Bottom of the lowest band, from local energies, in a tetragonal lattice with space group P4₂/m

A particle in the infinite continuum has H = −∇² + V, where

V = −0.4 C₁ − 0.4 C₂ − 0.8 C₃
C₁ = cos x + cos y
C₂ = cos x cos z − cos y cos z
C₃ = sin x sin y cos z

The coordinates are the phases bᵢ·r of the cell's reciprocal basis, so ∇² = ∂x² + ∂y² + 1.5∂z², with energies in units of ħ²b₁²/2m. Reciprocal vectors G = (h, j, l) have integer entries, and |G|² = h² + j² + 1.5l². Bound the least energy E₀, which is measured from V's mean.

Bounds are rounded outwards (lower ones down, upper ones up). Percentages come from the printed numbers.

Term by term V ≥ −(0.4×2 + 0.4×2 + 0.8×1) = −2.4, and subdividing the cell proves V ≥ v = −1.14. To improve on E₀ ≥ −1.14, write H = (∇ + ∇S)†·(∇ + ∇S) + ε, with S real and periodic. Here ε = V + ∇²S − |∇S|² is the local energy of exp(−S). The first term is nonnegative and annihilates exp(−S), so min ε ≤ E₀ ≤ max ε (Barta).

Build S from C₁, C₂ and C₃. Each symmetrized wave C below has −∇²C = tC, so its coefficient in ∇Cᵢ·∇Cⱼ is that in CᵢCⱼ times (tᵢ + tⱼ − t)/2.

wave | t | size at most
C₁ | 1 | 2
C₂ | 2.5 | 2
C₃ | 3.5 | 1
C₄ = cos x cos y | 2 | 1
C₅ = cos 2x + cos 2y | 4 | 2
C₆ = cos(2x + y) + cos(x − 2y) | 5 | 2
C₇ = cos(2x − y) + cos(x + 2y) | 5 | 2
C₈ = cos 2x cos z − cos 2y cos z | 5.5 | 2
C₉ = cos 2z | 6 | 1
C₁₀ = cos(2x + y) cos z − cos(x − 2y) cos z | 6.5 | 2
C₁₁ = cos(2x − y) cos z − cos(x + 2y) cos z | 6.5 | 2
C₁₂ = cos 2x cos 2y | 8 | 1
C₁₃ = cos x cos y cos 2z | 8 | 1
C₁₄ = cos 2x cos 2z + cos 2y cos 2z | 10 | 2
C₁₅ = cos(2x + y) cos 2z + cos(x − 2y) cos 2z | 11 | 2
C₁₆ = cos(2x − y) cos 2z + cos(x + 2y) cos 2z | 11 | 2
C₁₇ = cos 2x cos 2y cos 2z | 14 | 1

C₁² = 1 + 2 C₄ + (1/2) C₅, so |∇C₁|² = 1 − (1/2) C₅
C₁C₂ = (1/2) C₈, so ∇C₁·∇C₂ = −(1/2) C₈
C₁C₃ = −(1/4) C₁₀ + (1/4) C₁₁, so ∇C₁·∇C₃ = (1/4) C₁₀ − (1/4) C₁₁
C₂² = 1/2 − C₄ + (1/4) C₅ + (1/2) C₉ − C₁₃ + (1/4) C₁₄, so |∇C₂|² = 5/4 − (3/2) C₄ + (1/8) C₅ − (1/4) C₉ + (3/2) C₁₃ − (5/8) C₁₄
C₂C₃ = −(1/8) C₆ + (1/8) C₇ − (1/8) C₁₅ + (1/8) C₁₆, so ∇C₂·∇C₃ = −(1/16) C₆ + (1/16) C₇ + (5/16) C₁₅ − (5/16) C₁₆
C₃² = 1/8 − (1/8) C₅ + (1/8) C₉ + (1/8) C₁₂ − (1/8) C₁₄ + (1/8) C₁₇, so |∇C₃|² = 7/16 − (3/16) C₅ + (1/16) C₉ − (1/16) C₁₂ + (3/16) C₁₄ − (7/16) C₁₇

For S = s₁C₁ + s₂C₂ + s₃C₃, ε has mean −s₁² − 1.25 s₂² − 0.4375 s₃², and its terms include C₁ times −0.4 − s₁, C₂ times −0.4 − 2.5 s₂ and C₃ times −0.8 − 3.5 s₃.

The coefficients −0.4, −0.16 and −8/35 would make ∇²S cancel V. Tuned for a term-by-term estimate, S = −0.31 C₁ − 0.16 C₂ − 0.23 C₃ gives
ε = −0.15124375 − 0.09 C₁ + 0.005 C₃ + 0.0384 C₄ + 0.05476875 C₅ + 0.0046 C₆ − 0.0046 C₇ + 0.0496 C₈ + 0.00309375 C₉ − 0.03565 C₁₀ + 0.03565 C₁₁ + 0.00330625 C₁₂ − 0.0384 C₁₃ + 0.00608125 C₁₄ − 0.023 C₁₅ + 0.023 C₁₆ + 0.02314375 C₁₇.
The waves add up to at most 0.7653 in size, so E₀ ≥ −0.917.

Tuned for the true minimum, S = −0.28 C₁ − 0.13 C₂ − 0.2 C₃ gives
ε = −0.117025 − 0.12 C₁ − 0.075 C₂ − 0.1 C₃ + 0.02535 C₄ + 0.0445875 C₅ + 0.00325 C₆ − 0.00325 C₇ + 0.0364 C₈ + 0.001725 C₉ − 0.028 C₁₀ + 0.028 C₁₁ + 0.0025 C₁₂ − 0.02535 C₁₃ + 0.0030625 C₁₄ − 0.01625 C₁₅ + 0.01625 C₁₆ + 0.0175 C₁₇.
At (π/2, π/2, 0), ε ≈ −0.291, and subdivision proves −0.315 ≤ ε ≤ 0.25 everywhere.

Since min ε is concave in S, it can be maximized numerically, and then proved by subdivision. The listed waves join S in order of their terms' sizes in the last ε above. The shortfall is measured from the upper end of −0.19444 ≤ E₀ ≤ −0.19443, which Ritz's method and a Schur complement give in 609 fully symmetric functions (the ground state is positive, so it has that symmetry).

waves in S | rounded coefficients of C₁, C₂, C₃ | E₀ ≥ | relative shortfall | time
C₁, C₂ and C₃ | −0.28, −0.13, −0.20 | −0.307 | 58% | 0.2 s
+ C₅, C₈ | −0.32, −0.14, −0.20 | −0.279 | 43% | 0.3 s
+ C₁₀, C₁₁, C₁₅ | −0.33, −0.14, −0.21 | −0.253 | 30% | 0.5 s
+ C₄, C₆, C₁₃, C₁₆, C₁₇ | −0.35, −0.15, −0.22 | −0.216 | 11% | 0.6 s
+ C₇, C₉, C₁₂, C₁₄ | −0.35, −0.15, −0.22 | −0.215 | 11% | 0.8 s
+ 17 more from the previous row's ε | −0.37, −0.15, −0.23 | −0.1991 | 2.4% | 1.8 s

The dual of the first row minimizes the energy over densities subject only to the uncertainty relation ⟨−∇²⟩ ≥ (1/4) ⟨C₁⟩²/⟨1 − (1/2) C₅⟩ and those for other mixtures of C₁, C₂ and C₃. These means are uncertified:

mean of | relaxed density | ground state
C₁ | 0.89 | 0.67
C₂ | 0.12 | 0.12
C₃ | 0.095 | 0.050
−∇² | 0.17 | 0.16

Second-order perturbation theory gives −0.4²×1/1 − 0.4²×(1/2)/2.5 − 0.8²×(1/8)/3.5 ≈ −0.2149, which is provably too low, by about 11% of |E₀|.